Two-electron density-matrix bounds for doublet BeAl at 4.1 Å, (5e, 8o)

The bond is stretched from 2.43 to 4.1 Å. H is the Coulomb Hamiltonian of 5 electrons in the 8 natural orbitals of a ²B₁ CASSCF/def2-SVP solution, with 6 inner orbitals (4 a₁, 1 b₁, 1 b₂) kept full. This finite model is defined by its integrals in double precision, and its lower bounds say nothing about the continuum.

Orbitals (C2v labels; main atomic weights):
1 (a₁): Al 3sσ
2 (a₁): Be 2sσ
3 (b₁): Al 3pπ
4 (a₁): σ; Be 2p 85%, Al 3p 14%
5 (b₂), 6 (b₁): Be 2pπ
7 (b₂): Al 3pπ
8 (a₁): σ*; Al 3p 81%, Be 2p 14%

The determinant Φ with occupations |22100000⟩ and unpaired spins up lies at −256.3396 hartree. E is H's lowest doublet eigenvalue, in millihartree (mEh) from there, and −E will be called the correlation energy. How closely does each positivity condition bound E, and what does it forbid?

Energy bounds are rounded outwards (lower ones down, upper ones up). The gaps and percentages that follow come from the printed numbers, and are rounded down where marked ≥.

⟨H⟩ is linear in the one- and two-electron density matrices (the moments), so its minimum under conditions that every state obeys is a lower bound, here certified in interval arithmetic. The minimizing moments are called the optimum. With annihilators a, occupations n = a†a and their total N, ⟨B†B⟩ ≥ 0 for any linear combination B of monomials aa (D), a†a† (Q) or a†a (G). For aaa (T1) or a†aa (T2), the three-electron terms cancel in ⟨B†B + BB†⟩ ≥ 0. With S_z = S = 1/2, the sum rules are ⟨X(N↑ − 3)⟩ = ⟨X(N↓ − 2)⟩ = ⟨XS₊⟩ = 0 for X = 1 or a†a. They fix 3 ↑↑, 6 ↑↓ and 1 ↓↓ electron pairs, and 10, 30 and 15 hole pairs. The 876 distinct moments fill blocks of these sizes.
operators | A₁ | A₂ | B₁ | B₂
D, Q, ΔS_z = 0 | 24 | 8 | 16 | 16
D, Q, ΔS_z = ±1 | 8 | 4 | 8 | 8
G, ΔS_z = 0 | 48 | 16 | 32 | 32
G, ΔS_z = ±1 | 24 | 8 | 16 | 16
T1, ΔS_z = ±1/2 | 64 | 48 | 56 | 56
T1, ΔS_z = ±3/2 | 12 | 16 | 14 | 14
T2, ΔS_z = ±1/2 | 224 | 144 | 184 | 184
T2, ΔS_z = ±3/2 | 64 | 48 | 56 | 56

H couples Φ by V = 75 mEh to a function with occupations |20102000⟩ that lies Δ = 302 above it, so those two alone reach about Δ/2 − √(V² + Δ²/4) = −18. Full CI (252 ²B₁ functions) gives a state Ψ with the leading weights |22100000⟩ 0.859, |20102000⟩ 0.032, |20100200⟩ 0.031, |20120000⟩ 0.030, |02100020⟩ 0.019, |02100002⟩ 0.014 and occupations 1.913, 1.797, 1.000, 0.071, 0.068, 0.066, 0.044, 0.041. Ψ proves E ≤ −68.1380 and is numerically exact, so a lower bound's gap to that is its own slack. Among cheaper upper bounds, CISD (60 functions) gives −64.2, CISDT (154 functions) gives −64.3 and CISDTQ (233 functions) gives −68.1378, with excitations counted by orbital occupations.

In the ladder, Pauli caps each spin orbital at one electron. An eigenvalue is the least value of a condition's mean square over B with coefficients of norm 1, and the last column has those below −10⁻⁵ of the next two conditions, at each optimum.
conditions | E ≥ | gap | gap over −E | seconds | eigenvalues
D | −901 | 832.862 | 1222% | 0.8 | Q −1.5, G −3.8
D+Pauli | −741 | 672.862 | 987% | 0.8 | Q −0.98, G −2.7
DQ | −425 | 356.862 | 524% | 0.8 | G −1.3, T1 −0.39
DG | −73.27 | 5.132 | 7.5% | 1.3 | Q −0.018, T1 −0.024
DQG | −70.64 | 2.502 | 3.7% | 1.4 | T1 −0.021, T2 −0.032
DQG+T1 | −69.775 | 1.637 | 2.4% | 2.2 | T2 −0.019
DQG+T2 | −68.1683 | 0.0303 | 0.044% | 15 | T1 −0.00001
DQG+T1+T2 | −68.1681 | 0.0301 | 0.044% | 16 | –

D alone lets orbital 2 [Be 2sσ] hold 2.46 electrons, and Pauli closes 19% of the D gap.

The D+Pauli optimum violates Q, for example on orbital 2 [Be 2sσ]. For B = a†₂↑a†₂↓, B†B = (1−n₂↑)(1−n₂↓) = 1 − n₂↑ − n₂↓ + n₂↑n₂↓ has the mean 0.101 in Ψ, but −0.929 in that optimum. In all, Q closes 47% of the D+Pauli gap. Imposing this inequality alone gives E ≥ −626, or 36% of the gain from Q.

The DQ optimum violates G, for example on orbitals 1 [Al 3sσ] and 2 [Be 2sσ]. For B = a†₂↑a₁↑, B†B = n₁↑(1−n₂↑) = n₁↑ − n₁↑n₂↑ has the mean 0.097 in Ψ, but −0.545 in that optimum. In all, G closes 99.3% of the DQ gap. Imposing this inequality alone gives E ≥ −422, or 0.8% of the gain from G. All of G on these 2 orbitals gives E ≥ −413, or 3.4% of that gain.

The DG optimum violates Q, for example on orbitals 1 [Al 3sσ], 7 [Al 3pπ] and 8 [σ*]. Take B₁ = a†₈↑a†₈↓, B₂ = a†₇↑a†₇↓ and B₃ = a†₁↑a†₁↓.
rounded mean of | Ψ | DG
B₁†B₁ = (1−n₈↑)(1−n₈↓) = 1 − n₈↑ − n₈↓ + n₈↑n₈↓ | 0.975 | 0.955
B₂†B₂ = (1−n₇↑)(1−n₇↓) = 1 − n₇↑ − n₇↓ + n₇↑n₇↓ | 0.978 | 0.953
B₃†B₃ = (1−n₁↑)(1−n₁↓) = 1 − n₁↑ − n₁↓ + n₁↑n₁↓ | 0.042 | 0.040
B₁†B₂ = a₈↓a₈↑a†₇↑a†₇↓ = a†₇↑a†₇↓a₈↓a₈↑ | 0.019 | 0.022
B₁†B₃ = a₈↓a₈↑a†₁↑a†₁↓ = a†₁↑a†₁↓a₈↓a₈↑ | −0.124 | −0.142
B₂†B₃ = a₇↓a₇↑a†₁↑a†₁↓ = a†₁↑a†₁↓a₇↓a₇↑ | −0.143 | −0.160
For B = B₁ + B₂ + 6B₃, the last column gives ⟨B†B⟩ = 0.955 + 0.953 + 36×0.040 + 2×0.022 − 12×0.142 − 12×0.160 = −0.232, against 0.299 in Ψ. In all, Q closes 51% of the DG gap. Imposing this 3×3 block alone gives E ≥ −72.89, or 14% of the gain from Q. All of Q on these 3 orbitals gives E ≥ −72.88, or 15% of that gain.

The DQG optimum violates T1, for example on orbitals 1 [Al 3sσ], 2 [Be 2sσ], 3 [Al 3pπ], 6 [Be 2pπ] and 7 [Al 3pπ]. Take B₁ = a₇↓a₆↑a₂↓ and B₂ = a₇↓a₃↑a₁↓ (braces are anticommutators).
rounded mean of | Ψ | DQG
{B₁†, B₁} = n₂↓n₆↑n₇↓ + (1−n₂↓)(1−n₆↑)(1−n₇↓) = 1 − n₂↓ − n₆↑ − n₇↓ + n₂↓n₆↑ + n₂↓n₇↓ + n₆↑n₇↓ | 0.067 | 0.063
{B₂†, B₂} = n₁↓n₃↑n₇↓ + (1−n₁↓)(1−n₃↑)(1−n₇↓) | 0.001 | 0.000
{B₁†, B₂} = [n₇↓ + (1−n₇↓)]a†₂↓a†₆↑a₃↑a₁↓ = a†₂↓a†₆↑a₃↑a₁↓ | 0.000 | −0.018
In the last column B₂ has a mean square of about zero, which by Cauchy–Schwarz leaves no room for such a cross term. For B = B₁ + 3B₂, ⟨B†B + BB†⟩ = 0.063 + 9×0.000 − 6×0.018 = −0.045, against 0.076 in Ψ. In all, T1 closes 35% of the DQG gap. Imposing this 2×2 block alone gains next to nothing. All of T1 on these 5 orbitals gains next to nothing.

The DQG optimum violates T2, for example on orbitals 2 [Be 2sσ], 3 [Al 3pπ] and 6 [Be 2pπ]. Take B₁ = a†₆↓a₃↑a₂↑ and B₂ = a†₂↓a₆↑a₃↑.
rounded mean of | Ψ | DQG
{B₁†, B₁} = n₂↑n₃↑(1−n₆↓) + (1−n₂↑)(1−n₃↑)n₆↓ = n₆↓ + n₂↑n₃↑ − n₂↑n₆↓ − n₃↑n₆↓ | 0.898 | 0.895
{B₂†, B₂} = (1−n₂↓)n₃↑n₆↑ + n₂↓(1−n₃↑)(1−n₆↑) | 0.034 | 0.019
{B₁†, B₂} = [n₃↑ + (1−n₃↑)]a†₂↑a†₂↓a₆↓a₆↑ = a†₂↑a†₂↓a₆↓a₆↑ | −0.171 | −0.171
In the last column the cross term's size exceeds the Cauchy–Schwarz limit √(0.895×0.019) = 0.130. For B = B₁ + 4B₂, ⟨B†B + BB†⟩ = 0.895 + 16×0.019 − 8×0.171 = −0.169, against 0.074 in Ψ. In all, T2 closes 99% of the DQG gap. Imposing this 2×2 block alone gives E ≥ −70.59, or 2.0% of the gain from T2. All of T2 on these 3 orbitals gives E ≥ −70.54, or 4.0% of that gain.

The DQG+T1 optimum violates T2, for example on orbitals 3 [Al 3pπ] and 6 [Be 2pπ]. For B = a†₆↓a₆↑a₃↑, {B†, B} = n₃↑n₆↑(1−n₆↓) + (1−n₃↑)(1−n₆↑)n₆↓ = n₆↓ + n₃↑n₆↑ − n₃↑n₆↓ − n₆↑n₆↓ has the rounded mean 0.000 in Ψ, but −0.005 in that optimum. In all, T2 closes 98% of the DQG+T1 gap. Imposing this inequality alone gives E ≥ −69.765, or 0.6% of the gain from T2. All of T2 on these 2 orbitals gives E ≥ −69.763, or 0.7% of that gain.

The optima's moments, here and above, are uncertified. In this selection, n with no arrow counts both spins, and S is an orbital's spin.
rounded mean of | Ψ | DQG+T1+T2 | DQG+T1 | DQG | DQ
n₁ | 1.913 | 1.913 | 1.910 | 1.905 | 1.173
n₂ | 1.797 | 1.796 | 1.792 | 1.793 | 1.039
n₃ | 1.000 | 1.000 | 0.972 | 0.962 | 0.201
n₄ | 0.071 | 0.071 | 0.085 | 0.085 | 0.594
n₅ | 0.068 | 0.068 | 0.072 | 0.074 | 0.580
n₆ | 0.066 | 0.067 | 0.072 | 0.074 | 0.248
n₇ | 0.044 | 0.044 | 0.049 | 0.055 | 0.611
n₈ | 0.041 | 0.041 | 0.048 | 0.052 | 0.554
a†₅↑a†₅↓a₂↓a₂↑ | −0.174 | −0.174 | −0.174 | −0.173 | −0.003
a†₆↑a†₆↓a₂↓a₂↑ | −0.171 | −0.171 | −0.171 | −0.171 | −0.011
a†₄↑a†₄↓a₂↓a₂↑ | −0.167 | −0.167 | −0.169 | −0.170 | 0.004
S₄·S₈ | −0.005 | −0.005 | −0.006 | −0.005 | 0.002

So −68.1681 ≤ E ≤ −68.1380. CISD provably holds at least 64.2/70.64 ≥ 90.8% of the correlation energy by DQG, and 64.2/68.1681 ≥ 94.1% by DQG+T1+T2.